A Delsarte–Yudin test of the axes through an extended cyclic code of length 7 and dimension 4 over GF(2) as a ground state of exp(−2r)/r on ℝP⁶

N = 16 undirected axes in ℝ⁷ act as classical particles. Two at an angle θ have the distance r = sin θ. The energy E sums exp(−2r)/r over all 120 pairs, and E₀ is its minimum. The candidate is the axes through the sequences of length 6 over GF(2) that obey the linear recurrence with characteristic polynomial z⁴ + z³ + z + 1, each followed by its sum, with each symbol replaced by ±1 and the whole vector normalized.

Bounds are rounded outwards (lower ones down, upper ones up). Unlike other decimals, differences from a bound (also as percentages) use its printed value.

Words that differ in w places have the inner product 1 − (2/7)w. The code is linear, and listing it gives each word's partners as 3 at w = 2, 11 at w = 4, 1 at w = 6. For axes these inner products are squared.

Write exp(−2r)/r as f(t), with t = cos²θ. The zonal polynomials of ℝP⁶ are P₁ = (7t − 1)/6, P₂ = (33t² − 18t + 1)/16, P₃ = (143t³ − 143t² + 33t − 1)/32, P₄ = (4199t⁴ − 6188t³ + 2730t² − 364t + 7)/384, P₅ = (7429t⁵ − 14535t⁴ + 9690t³ − 2550t² + 225t − 3)/256, … Decimals are calculated from unrounded values, and then rounded.
t | partners n | f | P₁ | P₂ | P₃ | P₄ | P₅
1/49 | 11 | 0.1395717 | −1/7 | 97/2401 | −1415/117649 | 9857/5764801 | 0.0023814
9/49 | 3 | 0.1816733 | 1/21 | −179/2401 | 4129/117649 | −0.0034437 | −0.010338
25/49 | 1 | 0.3524575 | 3/7 | 61/2401 | −8807/117649 | −0.014003 | 0.026865
So E/N = ½ Σ n f = 1.216383. The candidate's structure factors S_k = 1 + Σ n P_k are S₁ = 0, S₂ = 2992/2401, S₃ = 105664/117649, S₄ = 818992/823543, S₅ = 1.0220, so it's a 1-design. Any configuration's S_k are sums of squares, and for h = Σ c_k P_k,
2E/N = 16c₀ − h(1) + Σ n (f − h) + Σ_(k≥1) c_k S_k.
A bound needs h ≤ f and c₁, c₂, … ≥ 0.

Interpolating f at its own 1/49, 1/49, 9/49, 9/49, 25/49, 25/49 gives Newton coefficients 0.1395717, 0.2122578, 0.279389, 0.3325204, 0.619638, 1.154866, and h = 0.1852268 + 0.4258968 P₁ + 0.4698349 P₂ + 0.3469668 P₃ + 0.1663086 P₄ + 0.03979617 P₅. It proves E₀/N ≥ 0.6647, and misses the candidate by (c₂S₂ + c₃S₃ + c₄S₄ + c₅S₅)/2 ≈ 0.552.

With S₁ = 0 the 15 partners have the mean t = 3/35, so Jensen's inequality suggests a tangent there. At t = 3/35, f = 0.1545002 and f′ = 0.2460725, so the tangent is h = 0.1685615 + 0.2109193 P₁. The slack f − h = (t − 3/35)² f⁽²⁾(ξ)/2 is nonnegative, like every derivative of f. Hence E₀/N ≥ (16c₀ − h(1))/2 ≈ (16 × 0.1685615 − 0.3794808)/2, and
1.1587 ≤ E₀/N ≤ 1.2164.

These bounds differ by 0.0577, which is 32% of the 0.182 saved over random positions. Of the slack, 10.9% comes from t = 1/49, 8.0% from t = 9/49 and 81.1% from t = 25/49. The candidate is not a ground state: numerical descent reaches a verified E/N ≤ 1.1615, which is below the candidate's E/N by 0.0549, or 95% of the gap. So 1.1587 ≤ E₀/N ≤ 1.1615.